A quadrilateral in the magnetic field B = 2.5

The vertices are (0, 0), (4, 0), (5, 1) and (0, 2). Bound the lowest eigenvalue λ₁ of the continuum (−i∇ − A)², with curl A = B and hard walls.

Bounds, including that on |A|, are rounded outwards (lower ones down, upper ones up). Percentages come from the printed bounds.

The flux is 2.5×7/2π = 2.79 quanta. Take A = B(−0.8y + 0.8, 0.2x − 0.4).

corner | A/B | squared
(0, 0) | (0.8, −0.4) | 0.8
(4, 0) | (0.8, 0.4) | 0.8
(5, 1) | (0, 0.6) | 0.36
(0, 2) | (−0.8, −0.4) | 0.8

So |A| ≤ 0.895B, and by the triangle inequality no √λₙ moves faster than 0.895 per unit of B. If the bound so carried for level n exceeds Ritz value n − 1, Lehmann–Goerisch restores tight lower bounds below n. Each step thus spends at least one level. At B = 0, where Lehmann–Goerisch starts the chain from Liu's bound on a higher level, 4.3643 ≤ λ₁ ≤ 4.3644. Each row carries one bound to the next field, checks it against the Ritz value below it, and encloses λ₁ there.

at the old B | new B | carried bound | Ritz | λ₁
λ₁₆ ≥ 37.52 | 0.12 | (√37.52 − 0.1074)² ≥ 36.21 | λ₁₅ ≤ 36.02 | 4.365 to 4.366
λ₁₅ ≥ 35.68 | 0.2 | (√35.68 − 0.0716)² ≥ 34.82 | λ₁₄ ≤ 34.39 | 4.367 to 4.368
λ₁₄ ≥ 34.12 | 0.42 | (√34.12 − 0.1969)² ≥ 31.85 | λ₁₃ ≤ 31.46 | 4.377 to 4.378
λ₁₃ ≥ 31.17 | 0.54 | (√31.17 − 0.1074)² ≥ 29.98 | λ₁₂ ≤ 29.71 | 4.385 to 4.386
λ₁₂ ≥ 29.59 | 0.68 | (√29.59 − 0.1253)² ≥ 28.24 | λ₁₁ ≤ 27.95 | 4.397 to 4.398
λ₁₁ ≥ 27.83 | 0.8 | (√27.83 − 0.1074)² ≥ 26.70 | λ₁₀ ≤ 26.46 | 4.410 to 4.411
λ₁₀ ≥ 26.33 | 1.18 | (√26.33 − 0.3401)² ≥ 22.95 | λ₉ ≤ 22.85 | 4.464 to 4.465
λ₉ ≥ 22.77 | 1.32 | (√22.77 − 0.1253)² ≥ 21.58 | λ₈ ≤ 21.42 | 4.490 to 4.491
λ₈ ≥ 21.33 | 1.6 | (√21.33 − 0.2506)² ≥ 19.07 | λ₇ ≤ 18.92 | 4.548 to 4.549
λ₇ ≥ 18.89 | 1.92 | (√18.89 − 0.2864)² ≥ 16.48 | λ₆ ≤ 16.34 | 4.629 to 4.630
λ₆ ≥ 16.29 | 2.08 | (√16.29 − 0.1432)² ≥ 15.15 | λ₅ ≤ 15.06 | 4.674 to 4.675
λ₅ ≥ 15.02 | 2.5 | (√15.02 − 0.3759)² ≥ 12.24 | λ₄ ≤ 11.88 | 4.81036 to 4.81038

After 12 steps with 621 quintic functions (3.3 s), 4.81036 ≤ λ₁ ≤ 4.81038, a width of 0.0045% of the magnetic shift, which is about 4.81038 − 4.3643 = 0.44608. Also 6.629 ≤ λ₂ ≤ 6.630 and 8.910 ≤ λ₃ ≤ 8.912. The Landau bound λ₁ ≥ B reaches 52% of λ₁, and the diamagnetic bound, which is the field-free 4.3643, reaches 91%. Uncertified, the field-free state has the position covariance C ≈ [0.438, −0.0365; −0.0365, 0.0960], so its shift B² det C/tr C ≈ 0.477 in the best linear gauge is 1.07 times the true one.